Two-electron density-matrix bounds for GeF, (11e, 8o)

The bond length is set to 1.76 Å. H is the Coulomb Hamiltonian of 11 electrons in the 8 natural orbitals of a ²B₁ CASSCF/def2-SVP solution, with 15 inner orbitals (8 a₁, 1 a₂, 3 b₁, 3 b₂) kept full. This finite model is defined by its integrals in double precision, and its lower bounds say nothing about the continuum.

Orbitals (C2v labels; main atomic weights; outer means beyond the valence shells):
1 (a₁): F 2sσ
2 (a₁): Ge 4sσ
3 (b₁), 4 (b₂): F 2pπ
5 (a₁): σ; F 2p 79%, Ge 4p 15%
6 (b₁): Ge 4pπ
7 (a₁): σ*; Ge 4p 47%, F 2p 9%, non-valence 35%
8 (b₂): partly outer F pπ

The determinant Φ with occupations |22222100⟩ and unpaired spins up lies at −2174.4540 hartree. E is H's lowest doublet eigenvalue, in millihartree (mEh) from there, and −E will be called the correlation energy. How closely does each positivity condition bound E, and what does it forbid?

Energy bounds are rounded outwards (lower ones down, upper ones up). The gaps and percentages that follow come from the printed numbers, and are rounded down where marked ≥.

⟨H⟩ is linear in the one- and two-electron density matrices (the moments), so its minimum under conditions that every state obeys is a lower bound, here certified in interval arithmetic. The minimizing moments are called the optimum. With annihilators a, occupations n = a†a and their total N, ⟨B†B⟩ ≥ 0 for any linear combination B of monomials aa (D), a†a† (Q) or a†a (G). For aaa (T1) or a†aa (T2), the three-electron terms cancel in ⟨B†B + BB†⟩ ≥ 0. With S_z = S = 1/2, the sum rules are ⟨X(N↑ − 6)⟩ = ⟨X(N↓ − 5)⟩ = ⟨XS₊⟩ = 0 for X = 1 or a†a. They fix 15 ↑↑, 30 ↑↓ and 10 ↓↓ electron pairs, and 1, 6 and 3 hole pairs. The 876 distinct moments fill blocks of these sizes.
operators | A₁ | A₂ | B₁ | B₂
D, Q, ΔS_z = 0 | 24 | 8 | 16 | 16
D, Q, ΔS_z = ±1 | 8 | 4 | 8 | 8
G, ΔS_z = 0 | 48 | 16 | 32 | 32
G, ΔS_z = ±1 | 24 | 8 | 16 | 16
T1, ΔS_z = ±1/2 | 64 | 48 | 56 | 56
T1, ΔS_z = ±3/2 | 12 | 16 | 14 | 14
T2, ΔS_z = ±1/2 | 224 | 144 | 184 | 184
T2, ΔS_z = ±3/2 | 64 | 48 | 56 | 56

H couples Φ by V = 276 mEh to a function with occupations |22211111⟩ that lies Δ = 2470 above it, so those two alone reach about Δ/2 − √(V² + Δ²/4) = −30. Full CI (252 ²B₁ functions) gives a state Ψ with the leading weights |22222100⟩ 0.976, |22211111⟩ 0.0091, |22220120⟩ 0.0060, |22202102⟩ 0.0047, |22121210⟩ 0.0015, |22112201⟩ 0.0011 and occupations 2.000, 1.999, 1.997, 1.980, 1.977, 1.003, 0.024, 0.021. Ψ proves E ≤ −62.4086 and is numerically exact, so a lower bound's gap to that is its own slack. Among cheaper upper bounds, CISD (57 functions) gives −60.65, CISDT (152 functions) gives −61.63 and CISDTQ (234 functions) gives −62.381, with excitations counted by orbital occupations.

In the ladder, Pauli caps each spin orbital at one electron. An eigenvalue is the least value of a condition's mean square over B with coefficients of norm 1, and the last column has those below −10⁻⁵ of the next two conditions, at each optimum.
conditions | E ≥ | gap | gap over −E | seconds | eigenvalues
D | −11325 | 11262.5914 | 18047% | 0.7 | Q −4.4, G −25
D+Pauli | −7990 | 7927.5914 | 12703% | 0.5 | Q −1.0, G −7.4
DQ | −295 | 232.5914 | 373% | 0.8 | G −0.56, T1 −0.15
DG | −71.88 | 9.4714 | 15% | 1.0 | Q −0.016, T1 −0.013
DQG | −64.375 | 1.9664 | 3.2% | 1.3 | T1 −0.00096, T2 −0.0014
DQG+T1 | −63.743 | 1.3344 | 2.1% | 2.0 | T2 −0.00050
DQG+T2 | −62.5585 | 0.1499 | 0.24% | 12 | –
DQG+T1+T2 | −62.5585 | 0.1499 | 0.24% | 13 | –

D alone lets orbital 2 [Ge 4sσ] hold 5.39 electrons, and Pauli closes 30% of the D gap.

The D+Pauli optimum violates Q, for example on orbital 2 [Ge 4sσ]. For B = a†₂↑a†₂↓, B†B = (1−n₂↑)(1−n₂↓) = 1 − n₂↑ − n₂↓ + n₂↑n₂↓ has the rounded mean 0.000 in Ψ, but −0.971 in that optimum. In all, Q closes 97% of the D+Pauli gap. Imposing this inequality alone gives E ≥ −7564, or 5.5% of the gain from Q.

The DQ optimum violates G, for example on orbitals 4 [F 2pπ], 5 [σ], 7 [σ*] and 8 [partly outer F pπ]. Take B₁ = a†₈↓a₄↓, B₂ = a†₄↑a₈↑ and B₃ = a†₅↓a₇↓.
rounded mean of | Ψ | DQ
B₁†B₁ = n₄↓(1−n₈↓) = n₄↓ − n₄↓n₈↓ | 0.989 | 0.938
B₂†B₂ = (1−n₄↑)n₈↑ = n₈↑ − n₄↑n₈↑ | 0.010 | 0.062
B₃†B₃ = (1−n₅↓)n₇↓ = n₇↓ − n₅↓n₇↓ | 0.011 | 0.060
B₁†B₂ = a†₄↓a₈↓a†₄↑a₈↑ = a†₄↑a†₄↓a₈↓a₈↑ | −0.068 | −0.244
B₁†B₃ = a†₄↓a₈↓a†₅↓a₇↓ = −a†₄↓a†₅↓a₈↓a₇↓ | −0.041 | −0.241
B₂†B₃ = a†₈↑a₄↑a†₅↓a₇↓ = −a†₅↓a†₈↑a₇↓a₄↑ | 0.007 | 0.000
For B = B₁ + 2B₂ + 2B₃, the last column gives ⟨B†B⟩ = 0.938 + 4×0.062 + 4×0.060 − 4×0.244 − 4×0.241 + 8×0.000 = −0.514, against 0.693 in Ψ. In all, G closes 99.2% of the DQ gap. Imposing this 3×3 block alone gives E ≥ −278, or 7.4% of the gain from G. All of G on these 4 orbitals gives E ≥ −144.4, or 65% of that gain.

The DG optimum violates Q, for example on orbitals 5 [σ] and 7 [σ*]. Take B₁ = a†₇↑a†₇↓ and B₂ = a†₅↑a†₅↓.
rounded mean of | Ψ | DG
B₁†B₁ = (1−n₇↑)(1−n₇↓) = 1 − n₇↑ − n₇↓ + n₇↑n₇↓ | 0.9823 | 0.9819
B₂†B₂ = (1−n₅↑)(1−n₅↓) = 1 − n₅↑ − n₅↓ + n₅↑n₅↓ | 0.0062 | 0.0047
B₁†B₂ = a₇↓a₇↑a†₅↑a†₅↓ = a†₅↑a†₅↓a₇↓a₇↑ | −0.0773 | −0.0846
In the last column the cross term's size exceeds the Cauchy–Schwarz limit √(0.9819×0.0047) = 0.0679. For B = B₁ + 9B₂, ⟨B†B⟩ = 0.9819 + 81×0.0047 − 18×0.0846 = −0.1602, against 0.0931 in Ψ. In all, Q closes 79% of the DG gap. Imposing this 2×2 block alone gives E ≥ −71.67, or 2.8% of the gain from Q. All of Q on these 2 orbitals gives E ≥ −71.64, or 3.2% of that gain.

The DQG optimum violates T1, for example on orbitals 2 [Ge 4sσ], 3 [F 2pπ], 5 [σ], 6 [Ge 4pπ] and 7 [σ*]. Take B₁ = a₅↑a₃↓a₂↓ and B₂ = a₇↑a₆↓a₂↓ (braces are anticommutators).
rounded mean of | Ψ | DQG
{B₁†, B₁} = n₂↓n₃↓n₅↑ + (1−n₂↓)(1−n₃↓)(1−n₅↑) = 1 − n₂↓ − n₃↓ − n₅↑ + n₂↓n₃↓ + n₂↓n₅↑ + n₃↓n₅↑ | 0.9860 | 0.9854
{B₂†, B₂} = n₂↓n₆↓n₇↑ + (1−n₂↓)(1−n₆↓)(1−n₇↑) | 0.0011 | 0.0005
{B₁†, B₂} = [n₂↓ + (1−n₂↓)]a†₃↓a†₅↑a₇↑a₆↓ = a†₃↓a†₅↑a₇↑a₆↓ | −0.0295 | −0.0310
In the last column the cross term's size exceeds the Cauchy–Schwarz limit √(0.9854×0.0005) = 0.0222. For B = B₁ + 23B₂, ⟨B†B + BB†⟩ = 0.9854 + 529×0.0005 − 46×0.0310 = −0.1761, against 0.2109 in Ψ. In all, T1 closes 32% of the DQG gap. Imposing this 2×2 block alone gives E ≥ −64.363, or 1.9% of the gain from T1. All of T1 on these 5 orbitals gives E ≥ −64.274, or 16% of that gain.

The DQG optimum violates T2, for example on orbitals 4 [F 2pπ], 7 [σ*] and 8 [partly outer F pπ]. For B = a†₇↑a₈↓a₄↓, {B†, B} = n₄↓(1−n₇↑)n₈↓ + (1−n₄↓)n₇↑(1−n₈↓) = n₇↑ − n₄↓n₇↑ + n₄↓n₈↓ − n₇↑n₈↓ has the mean 0.0004 in Ψ, but −0.0004 in that optimum. In all, T2 closes 92% of the DQG gap. Imposing this inequality alone gives E ≥ −64.365, or 0.6% of the gain from T2. All of T2 on these 3 orbitals gives E ≥ −64.290, or 4.7% of that gain.

The DQG+T1 optimum violates T2, for example on orbitals 1 [F 2sσ] and 8 [partly outer F pπ]. For B = a†₁↑a₈↓a₁↓, {B†, B} = (1−n₁↑)n₁↓n₈↓ + n₁↑(1−n₁↓)(1−n₈↓) = n₁↑ − n₁↑n₁↓ − n₁↑n₈↓ + n₁↓n₈↓ has the mean 0.00002 in Ψ, but −0.00005 in that optimum. In all, T2 closes 89% of the DQG+T1 gap. Imposing this inequality alone gives E ≥ −63.735, or 0.7% of the gain from T2. All of T2 on these 2 orbitals gives E ≥ −63.714, or 2.4% of that gain.

The optima's moments, here and above, are uncertified. In this selection, n with no arrow counts both spins, and S is an orbital's spin.
rounded mean of | Ψ | DQG+T1+T2 | DQG+T1 | DQG | DQ
n₁ | 2.000 | 2.000 | 1.999 | 1.999 | 2.000
n₂ | 1.999 | 1.999 | 1.999 | 1.998 | 1.990
n₃ | 1.997 | 1.997 | 1.997 | 1.996 | 1.855
n₄ | 1.980 | 1.979 | 1.979 | 1.978 | 1.875
n₅ | 1.977 | 1.977 | 1.976 | 1.976 | 1.880
n₆ | 1.003 | 1.003 | 1.004 | 1.005 | 1.146
n₇ | 0.024 | 0.025 | 0.025 | 0.025 | 0.129
n₈ | 0.021 | 0.021 | 0.022 | 0.022 | 0.125
a†₇↑a†₇↓a₅↓a₅↑ | −0.077 | −0.077 | −0.078 | −0.079 | −0.235
a†₈↑a†₈↓a₄↓a₄↑ | −0.068 | −0.069 | −0.069 | −0.070 | −0.244
a†₇↑a†₇↓a₂↓a₂↑ | −0.014 | −0.014 | −0.017 | −0.022 | −0.033
S₅·S₇ | −0.008 | −0.008 | −0.008 | −0.008 | 0.000
S₄·S₈ | −0.007 | −0.007 | −0.008 | −0.007 | −0.001

So −62.5585 ≤ E ≤ −62.4086. CISD provably holds at least 60.65/64.375 ≥ 94.2% of the correlation energy by DQG, and 60.65/62.5585 ≥ 96.9% by DQG+T1+T2.